Bounds on BHeH⁶⁺ (equilateral triangle, R = 1 bohr) carried over from other molecules

Two electrons move in the continuum around fixed nuclei: B, He and H form an equilateral triangle of side R, where R = 1. In atomic units Ĥ = h₁ + h₂ + 1/r₁₂, with h = −∇²/2 − 5/r_B − 2/r_He − 1/r_H. Energies omit the nuclear repulsion, 2/1 + 5/1 + 10/1 = 17. The point group is Cs, with B at (0.33, 0, 0), He at (−0.61, 0.33, 0) and H at (−0.43, −0.65, 0). How well do certified results for other charges and sizes bound the energy E of its lowest singlet and triplet, with no new integral?

Bounds are rounded outwards (lower ones down, upper ones up), with L/κ and its weighted sum rounded down. Percentages come from the printed numbers.

Let another molecule have the certified lower bound L, and fit on some of these centres when enlarged κ times. Scaling gives κT − ΣZ/r + 1/r₁₂ ≥ L/κ with its charges Z, where T is the kinetic energy. From a library of solved molecules of comparable charge and size, a linear program picks some, with weights w that use no more repulsion than Ĥ has (Σw ≤ 1), and leave a share t = 1 − Σwκ ≥ 0 of T. If charges totalling z are missing once w is rounded down, they and tT are bounded like a hydrogenic atom, which costs z²/t for singlets and 5z²/(8t) for triplets. Then E is at least Σ wL/κ less that cost. Each row names a molecule, its charges and the centres that it is put on, and κ is the first two centres' distance here over that in the molecule (rounded up if irrational). The linear program is run with molecules of up to two and then three centres, and a run is left out if it closes under a tenth of the remaining gap to the direct upper bound below.

singlets of diatomics | L | κ | Z at B | Z at He | Z at H | L/κ | w
BLi⁶⁺ (5, 3) on B, He | −28.180 | 1/1 = 1 | 5 | 3 | 0 | −28.180 | 2/3
BLi⁶⁺ (5, 3) on B, H | −28.180 | 1/1 = 1 | 5 | 0 | 3 | −28.180 | 1/3
weighted sum |  | 1 | 5 | 2 | 1 | −28.1800 | 1

No charge is missing, so E ≥ −28.1800. From above, the library's best singlet trial function for this shape, that of BeH₂⁴⁺ (4, 1, 1) on B, He, H, with κ = 0.8, has T ≤ 13.567, 1/r₁₂ ≤ 2.177 and Σ1/r ≥ 7.338 at B and 1.639 at He/H, so E ≤ 13.567/0.8² + (2.177 − 5·7.338 − 3·1.639)/0.8 ≤ −28.089.

triplets of diatomics | L | κ | Z at B | Z at He | Z at H | L/κ | w
BLi⁶⁺ (5, 3) on B, He | −23.838 | 1/1 = 1 | 5 | 3 | 0 | −23.838 | 2/3
BLi⁶⁺ (5, 3) on B, H | −23.838 | 1/1 = 1 | 5 | 0 | 3 | −23.838 | 1/3
weighted sum |  | 1 | 5 | 2 | 1 | −23.8380 | 1

No charge is missing, so E ≥ −23.8380.

triplets of up to three centres | L | κ | Z at B | Z at He | Z at H | L/κ | w
BeHe⁴⁺ (4, 2) on B, He | −13.829 | 1/1.25 = 0.8 | 4 | 2 | 0 | −17.287 | 0.25
BeHe₂⁶⁺ (4, 2, 2) on B, He, H | −16.367 | 1/1.5 = 2/3 | 4 | 2 | 2 | −24.551 | 0.225
BeHe₂⁶⁺ (4, 2, 2) on B, He, H | −18.946 | 1/1 = 1 | 4 | 2 | 2 | −18.946 | 0.025
CHeH⁷⁺ (6, 2, 1) on B, He, H | −30.461 | 1/0.8 = 1.25 | 6 | 2 | 1 | −24.369 | 0.5
weighted sum |  | 1 | 5 | 2 | 1 | −22.5039 | 1

No charge is missing, so E ≥ −22.5039. From above, the library's best triplet trial function for this shape, that of CHeH⁷⁺ (6, 2, 1) on B, He, H, with κ = 1.25, has T ≤ 23.765, 1/r₁₂ ≤ 1.312 and Σ1/r ≥ 7.535 at B, 3.767 at He and 2.789 at H, so E ≤ 23.765/1.25² + (1.312 − 5·7.535 − 2·3.767 − 2.789)/1.25 ≤ −22.139.

Solving this system directly shows the losses. In brackets is each bound's distance from the direct upper bound, relative to the ionization energy (the ion's ground energy, from a separate trial function, less this level's upper bound: −15.530 + 28.113 = 12.583 for ¹A′, −15.530 + 22.210 = 6.680 for ³A′):

spin | direct enclosure | direct, without electron repulsion | carried lower bounds | carried upper bound
singlet | [−28.1138333, −28.1138139] | −31.076 (24%) | −28.1800 (0.53%) | −28.089 (0.20%)
triplet | [−22.210965, −22.210407] | −23.319 (17%) | −23.8380 (24%), −22.5039 (4.4%) | −22.139 (1.1%)

The carried bounds alone put the triplet at least 5.5851 above the singlet.